Ground-state phase diagram of the hard-core lattice gas on the rectangular lattice

The infinite rectangular lattice consists of the integer points (x, y), with metric R² = x² + 2y². Each site has an occupation n = 0 or 1, and H = Σ V nᵢnⱼ − Σ μ nᵢ, counting each pair once, with couplings labelled by symmetry class. No two particles may form a pair of class 1 or 2.

class | R² | example | pairs per site
1 | 1 | (0,0) to (1,0) | 1
2 | 2 | (0,0) to (0,1) | 1
4 | 4 | (0,0) to (2,0) | 1
5 | 6 | (0,0) to (2,1) | 2

Bound the ground-state energy per site, E₀, for all real V₄, V₅ and μ.

With spatial averages θ = ⟨n⟩ and P = ⟨nᵢnⱼ⟩, the energy per site is E = −μθ + V₄P₄ + 2V₅P₅. An inequality that holds in every state of a small cluster can be averaged over all the cluster's symmetry images. That makes it a linear constraint on these moments in any configuration, periodic or not. Below, a, b, c, … are the values on a cluster's sites, in order, and brackets give the classes of their pairs.

On the right triangle a (0,0), b (2,0), c (0,1) [ac excluded; ab in class 4; bc in 5], the integer N = a−b+c has ⟨N⟩ = θ and ⟨N²⟩ = 3θ − 2P₄ − 2P₅, so N(N−1) ≥ 0 gives L₁ = θ − P₄ − P₅ ≥ 0.
On the rectangle a (0,0), b (2,0), c (0,1), d (2,1) [ac, bd excluded; ab, cd in 4; ad, bc in 5], N = a+b+c+d has ⟨N⟩ = 4θ and ⟨N²⟩ = 4θ + 4P₄ + 4P₅, so (N−1)(N−2) ≥ 0 gives L₂ = 1 − 4θ + 2P₄ + 2P₅ ≥ 0.
On a (0,0), b (1,0), c (2,0), d (0,1), e (1,1) [ab, ad, bc, be, de excluded; ae, bd in a further class 3, with R² = 3; cd in 5], L₃ = ⟨2d(1−b)(1−c) + (1−a)(1−b)(1−d)(1−e)⟩ = 1 − 2θ − 2P₅ ≥ 0.

These, with the obvious P₄ ≥ 0 and P₅ ≥ 0, enclose a polytope with 5 vertices. As E is linear, its least value at a vertex bounds E₀ from below.

vertex | k with Lₖ = 0 | θ | P₄ | P₅ | E
I | 1 | 0 | 0 | 0 | 0
II | 1, 2, 3 | 1/2 | 1/2 | 0 | (V₄ − μ)/2
III | 2, 3 | 1/3 | 0 | 1/6 | (V₅ − μ)/3
IV | 1, 3 | 1/4 | 0 | 1/4 | (2V₅ − μ)/4
V | 2 | 1/4 | 0 | 0 | −μ/4

Periodic structures realize these:
I: the empty lattice.
II: particles only where x + y ≡ 0 mod 2 (2-site cell).
III: particles only where x − y ≡ 0 mod 3 (3-site cell).
IV: particles only where x + 2y ≡ 0 mod 4 (4-site cell).
V: particles only where x − y ≡ 0 mod 4 (4-site cell).

As all 5 are realized, the bound is always exact. A realized vertex is a ground state wherever no adjacent vertex (in brackets) is lower:
I: V₄ ≥ μ (II), 2V₅ ≥ μ (IV), μ ≤ 0 (V).
II: μ ≥ V₄ (I), 2V₅ + μ ≥ 3V₄ (III), 2V₅ + μ ≥ 2V₄ (IV), μ ≥ 2V₄ (V).
III: 3V₄ ≥ 2V₅ + μ (II), 2V₅ + μ ≥ 0 (IV), μ ≥ 4V₅ (V).
IV: μ ≥ 2V₅ (I), 2V₄ ≥ 2V₅ + μ (II), 2V₅ + μ ≤ 0 (III).
V: μ ≥ 0 (I), 2V₄ ≥ μ (II), 4V₅ ≥ μ (III).

The last table starts from the box in which each moment has its own range, and admits the Lₖ by cluster size. It counts the region's vertices and those that a structure realizes. The searches whose results were kept took 0.02 s, with candidate clusters and inequalities already listed.

inequalities | vertices | realized | relative volume
none | 8 | 1 | 144
up to 3 sites | 4 | 1 | 24.0
up to 4 sites | 4 | 3 | 1.50
up to 5 sites | 5 | 5 | 1.00